Free energy of the Ising ferromagnet on the triangular lattice

The infinite triangular lattice has a site at each integer (x,y). Bonds join sites that differ by (1,0), (0,1) or (1,−1). Each site has a spin + or −, and δᵢⱼ is 1 for equal spins and 0 otherwise. The Boltzmann weight has a factor (5/3)^δᵢⱼ for each bond. Up to a shift of the energy's zero, that is H = −ΣJσᵢσⱼ with βJ = 0.255. Z sums these weights on a box of N sites with free boundaries. Bound p = lim (ln Z)/N, which is −βf per site.

Bounds are rounded outwards (lower ones down, upper ones up). Gaps and percentages come from the printed numbers.

Give the states +, − independent probabilities (13/14, 1/14) on every site. By Gibbs–Bogoliubov, p is at least any state's entropy plus its mean log weight, here 0.25732 + (255/98) ln(5/3), so p ≥ 1.5865.

Order the sites by y, then x, and write the weight as a product of one factor W per site, which depends on that site and on a few earlier ones, its shield. Summing over the last site turns its W into a number R(shield), and so on backwards, so each site multiplies Z by between min R and max R. Moving a positive factor from some sites in one W to their translates in another leaves p unchanged, and can make R more even. Site 0 is the origin, and its shield is the first k of 1, 2, … = (−1,0), (1,−1), (0,−1), (2,−1), (3,−1), (−2,0), (4,−1), (−3,0), (5,−1), (−4,0), (6,−1), (−5,0), (7,−1). Shield states are listed up to reversing all spins.

With nothing moved, only the sites that interact with site 0 matter.
W = (5/3)^(δ₀₁ + δ₀₂ + δ₀₃), so R(+++) = 125/27 + 1 = 152/27, R(++−) = R(+−+) = R(+−−) = 25/9 + 5/3 = 40/9.
Hence 40/9 ≤ e^p ≤ 152/27, and 1.491 ≤ p ≤ 1.729.

At k = 3, move factors from 1,3 to 0,2 and 2,3 to 0,1.
W = (5/3)^(δ₀₁ + δ₀₂ + δ₀₃) · (7/6)^(δ₀₁ + δ₀₂ − δ₁₃ − δ₂₃), so R(+++) = 4.6296 + 0.7347 ≈ 5.364, R(++−) = 3.781 + 1.667 = 5.448, R(+−+) = R(+−−) = 2.77778 + 1.66667 ≈ 4.444.
Hence, rounding outwards, 4.444 ≤ e^p ≤ 5.448, and 1.491 ≤ p ≤ 1.696.

At k = 4, move factors from 1,2 to 0,4; 1,3 to 0,2; 2,3 to 0,1 and 2,4 to 1,0.
W = (5/3)^(δ₀₁ + δ₀₂ + δ₀₃) · (25/21)^(δ₀₄ − δ₁₂) · (36/31)^(δ₀₂ − δ₁₃) · (37/31)^(δ₀₁ − δ₂₃) · (25/24)^(δ₀₁ − δ₂₄), so R(++++) = 4.6296 + 0.5818 ≈ 5.211, R(+++−) = 4.772, R(++−+) = 5.194, R(++−−) = 5.036, R(+−++) = 5.207, R(+−+−) = 4.760, R(+−−+) = 4.770, R(+−−−) = 1.66667 + 3.08880 ≈ 4.755.
Hence, rounding outwards, 4.755 ≤ e^p ≤ 5.212, and 1.559 ≤ p ≤ 1.651.

Next, arbitrary moved factors are optimized for each side separately, the lower one by a local search, which tries breaking the symmetry only up to k = 11. The upper bound is then the Markov entropy decomposition, which replaces the entropy per site by that of a site given its shield. Gaps are relative to Δ = p − 1.4594, the gain over uniformly random states, which is 0.152 at the midpoint of the best bounds.
k | shield states | p ≥ | p ≤ | gap/Δ | time
3 | 4 | 1.598 | 1.683 | 56% | 0.1 s
4 | 8 | 1.602 | 1.642 | 26% | 0.2 s
5 | 16 | 1.603 | 1.638 | 23% | 0.2 s
6 | 32 | 1.605 | 1.627 | 14% | 0.2 s
7 | 64 | 1.606 | 1.624 | 12% | 0.3 s
9 | 256 | 1.607 | 1.619 | 7.9% | 0.6 s
11 | 1,024 | 1.6087 | 1.6161 | 4.9% | 5 s
13 | 4,096 | 1.6087 | 1.6147 | 3.9% | 21 s

Adding (2,−1) at k = 4 divides the gap by 2.1, while adding (3,−1) at k = 5 removes 13% of it. The Bethe approximation, 1.5973, lies 7.5% of Δ below the best lower bound. At k = 9, the upper bound is 1.729 with nothing moved, no better with one-site factors, 1.622 with pairs, no better with triples and 1.619 with four-site factors, as with all factors.

The local distribution that attains the k = 13 upper bound has, uncertified, ⟨δᵢⱼ⟩ = 0.780, against 0.867 in the product state. With the weight (5/3)^(δᵢⱼ) changed to w^(δᵢⱼ), the bounds on p are these.
w | product state ≥ | k = 9 ≥ | k = 9 ≤
6/5 | 0.966 | 0.980818 | 0.980843
4/3 | 1.124 | 1.16299 | 1.16336
3/2 | 1.329 | 1.3849 | 1.3883
5/3 | 1.586 | 1.607 | 1.619
2 | 2.096 | 2.0981 | 2.1002
5/2 | 2.752 | 2.753280 | 2.753362
4 | 4.158 | 4.15913003 | 4.15913020